A particle in an octomino

A · B · · ·
C D E F G H

A to H are unit squares. Bound the lowest eigenvalue λ of the continuum −∇² in the lettered region, with ψ = 0 on its walls. Is the five-point finite-difference eigenvalue a bound here?

Bounds are rounded outwards (lower ones down, upper ones up). Gaps and percentages come from the printed bounds.

Enlarging the region lowers λ, so the enclosing 6×2 box gives λ ≥ π²(1/36 + 1/4) ≥ 2.741. Rounding it into a disc of the same area 8 also lowers it (Faber–Krahn), so λ ≥ 2.4048²π/8 ≥ 2.271. Along a wall-to-wall chord of length ℓ, the kinetic energy is at least π²/ℓ² per unit probability. Summed over the axis-parallel chords through a point, 1/ℓ² is 1/36 + 1/4 = 5/18 in C and E; 1/36 + 1 = 37/36 in D, F, G and H; 1/4 + 1 = 5/4 in A and B. So λ ≥ 5π²/18 ≥ 2.741.

The inscribed 6×1 rectangle CDEFGH gives λ ≤ 37π²/36 ≤ 10.15. A better trial state mixes the normalized ground states of three rectangles, each extended by zero: u₁ on CDEFGH (6×1, level 10.15), u₂ on AC (1×2, level 12.34) and u₃ on BE (1×2, level 12.34). Where they overlap, (∫uᵢuⱼ, ∫∇uᵢ·∇uⱼ) is (0.0802, 0.220) for u₁u₂; (0.299, 0.821) for u₁u₃. These are rounded to the safe side, and ψ = 5u₁ + u₂ + 3u₃ has ∫ψ² ≥ 44.772 and ∫|∇ψ|² ≤ 403.98, so λ ≤ 9.024.

Hersch's method gives each shared edge its own number p, and adds p∫ψ² over that edge to the energy on one side and −p∫ψ² on the other, which changes nothing in total. Each square then separates into intervals with these Robin coefficients at their ends (∞ at walls), and λ is at least the lowest square's level. The table gives each interval's two coefficients and its ground state, with rounded constants and coordinates measured within the square, and adds up the exact levels, each rounded down.

square | x ends: ground state | y ends: ground state | level ≥
A | (∞, ∞): sin(πx) | (−1.7, ∞): sinh(1.55(1−y)) | 9.86 − 2.42 = 7.44
B | (∞, ∞): sin(πx) | (−1.7, ∞): sinh(1.55(1−y)) | 9.86 − 2.42 = 7.44
C | (∞, 0): sin(πx/2) | (∞, 1.7): sin(2.22y) | 2.46 + 4.94 = 7.40
D | (0, −1.4): cosh(1.54x) | (∞, ∞): sin(πy) | −2.36 + 9.86 = 7.50
E | (1.4, 1.6): cos(1.54x − 0.74) | (∞, 1.7): sin(2.22y) | 2.37 + 4.94 = 7.31
F | (−1.6, 1.6): exp(−1.6x) | (∞, ∞): sin(πy) | −2.56 + 9.86 = 7.30
G | (−1.6, 1.7): sinh(1.60(1−x) + 1.7) | (∞, ∞): sin(πy) | −2.55 + 9.86 = 7.31
H | (−1.7, ∞): sinh(1.55(1−x)) | (∞, ∞): sin(πy) | −2.42 + 9.86 = 7.44

Hence λ ≥ 7.30, set by F. Subdividing tightens this. Each row below uses the optimal p on its grid for the lower bound, and Rayleigh–Ritz with piecewise biquadratic functions for the upper one. Graded parts grow as 1:3:5:… from both ends.

parts per side | numbers p | functions | lower | upper | gap/upper | time
1 | 7 | 15 | 7.36 | 8.25 | 11% | 7 ms
2 equal | 46 | 93 | 7.47 | 8.12 | 8.0% | 10 ms
4 equal | 220 | 441 | 7.72 | 8.05 | 4.1% | 30 ms
8 equal | 952 | 1905 | 7.87 | 8.02 | 1.9% | 80 ms
8 graded | 952 | 1905 | 7.939 | 8.005 | 0.82% | 90 ms
16 graded | 3952 | 7905 | 7.982 | 8.002 | 0.25% | 0.4 s

The certificate's 7.30 closes 87% of the gap between the chords' 2.741 and the upper bound 8.002.

On a box, the five-point Laplacian always underestimates λ. On this region it gives, in floating point:

spacing | inner points | eigenvalue | verdict
1/2 | 15 | 7.646 | too low
1/3 | 46 | 8.038 | too high
1/4 | 93 | 8.107 | too high
1/6 | 235 | 8.110 | too high
1/8 | 441 | 8.092 | too high
1/12 | 1045 | 8.065 | too high
1/16 | 1905 | 8.049 | too high
1/24 | 4393 | 8.031 | too high

It errs on both sides, so it is no bound of either kind.